Testing the harmonic approximation for a well between two plateaus

(a) A particle on the line has H = −d²/dx² + V with V = −(1/2) tanh⁴x + (1/4) tanh³x + 4 tanh²x (ħ²/2m = 1). E₀ is its lowest energy. Let C be the estimate of E₀ from the harmonic approximation at the minimum of V. Prove or refute the claim E₀ ≥ C.
(b) As in (a), with V = −(1/2) tanh⁴x + tanh³x + 4 tanh²x.

Bounds are rounded outwards (lower ones down, upper ones up). Gaps and percentages come from the rounded numbers as printed.

(a) Put t = tanh x ∈ (−1, 1), so that t′ = 1 − t² and V = −t⁴/2 + t³/4 + 4t², which tends to 13/4 on the left and 15/4 on the right.

V has its least value 0 at t = 0, where its second derivative in x is 8. So C = 2.

Take ψ = φ = (sech x)^(3/2), so that ψ′/φ = −3t/2. Averaging over the normalized φ², (n + 3)⟨tⁿ⁺¹⟩ = n⟨tⁿ⁻¹⟩, so ⟨t²⟩ = 1/4, ⟨t³⟩ = 0 and ⟨t⁴⟩ = 1/8. Then
  kinetic = ⟨9t²/4⟩ = 9/16
  potential = ⟨−t⁴/2 + t³/4 + 4t²⟩ = −1/16 + 1 = 15/16
and E₀ ≤ 9/16 + 15/16 = 3/2 = 1.5. That is less than C, so the claim is false.

A valid lower bound. For real W(x), integrating ‖ψ′ + Wψ‖² by parts gives H = A†A + U, with A = d/dx + W and U = V + W′ − W². As A†A ≥ 0, E₀ ≥ inf U, and a number lies under U if the difference can be written with no negative term. With W = bt³ + at, U = −b²t⁶ − (2ab + 3b + 1/2)t⁴ + t³/4 + (−a² − a + 3b + 4)t² + a, and inf U is largest near a = 1.45 and b = −0.116. For W = 29t/20 − t³/8,
  W′ = 3t⁴/8 − 73t²/40 + 29/20 and W² = t⁶/64 − 29t⁴/80 + 841t²/400
  U = −t⁶/64 + 19t⁴/80 + t³/4 + 29t²/400 + 29/20
  U − 29/20 = −t⁶/64 + 19t⁴/80 + t³/4 + 29t²/400 = (25/116)t²(t + 29/50)² + (1/64)t⁴(t + 1)(1 − t) + 59t⁴/9280 ≥ 0
so E₀ ≥ 29/20 = 1.45.

So 1.450 ≤ E₀ ≤ 1.500, a gap of 3.3% of the zero-point energy. Numerically (uncertified) E₀ ≈ 1.4969. On the same scale the lower bound misses it by 3.1%, and the upper by 0.21%. C = 2 lies above the numerical E₀ by 34% of that scale.

(b) Put t = tanh x ∈ (−1, 1), so that t′ = 1 − t² and V = −t⁴/2 + t³ + 4t², which tends to 5/2 on the left and 9/2 on the right.

V has its least value 0 at t = 0, where its second derivative in x is 8. So C = 2.

Take ψ = φ = e^(−x/4) (sech x)^(3/2), so that ψ′/φ = −3t/2 − 1/4. Averaging over the normalized φ², (n + 3)⟨tⁿ⁺¹⟩ = n⟨tⁿ⁻¹⟩ − (1/2)⟨tⁿ⟩, so ⟨t⟩ = −1/6, ⟨t²⟩ = 13/48, ⟨t³⟩ = −3/32 and ⟨t⁴⟩ = 55/384. Then
  kinetic = ⟨9t²/4 + 3t/4 + 1/16⟩ = 39/64 − 1/8 + 1/16 = 35/64
  potential = ⟨−t⁴/2 + t³ + 4t²⟩ = −55/768 − 3/32 + 13/12 = 235/256
and E₀ ≤ 35/64 + 235/256 = 375/256 < 1.465. That is less than C, so the claim is false.

A valid lower bound. With W = kt² + bt + a, U = −(k² + 1/2)t⁴ + (−2bk − 2k + 1)t³ + (−2ak − b² − b + 4)t² + (2k − 2ab)t + b − a², and inf U is largest near a = 0.135, b = 1.41 and k = 0.220. For W = t²/5 + 7t/5 + 17/120,
  W′ = −2t³/5 − 7t²/5 + 2t/5 + 7/5 and W² = t⁴/25 + 14t³/25 + 121t²/60 + 119t/300 + 289/14400
  U = −27t⁴/50 + t³/25 + 7t²/12 + t/300 + 19871/14400
  U − 11/8 = t²(t + 1)(29/50 − 27t/50) + t²/300 + (t/300 + 71/14400) ≥ 0
so E₀ ≥ 11/8 = 1.375.

So 1.375 ≤ E₀ ≤ 1.465, a gap of 8.7% of the binding energy (1.04 below the continuum at 5/2). Numerically (uncertified) E₀ ≈ 1.4568. On the same scale the lower bound misses it by 7.9%, and the upper by 0.79%. C = 2 lies above the numerical E₀ by 52% of that scale.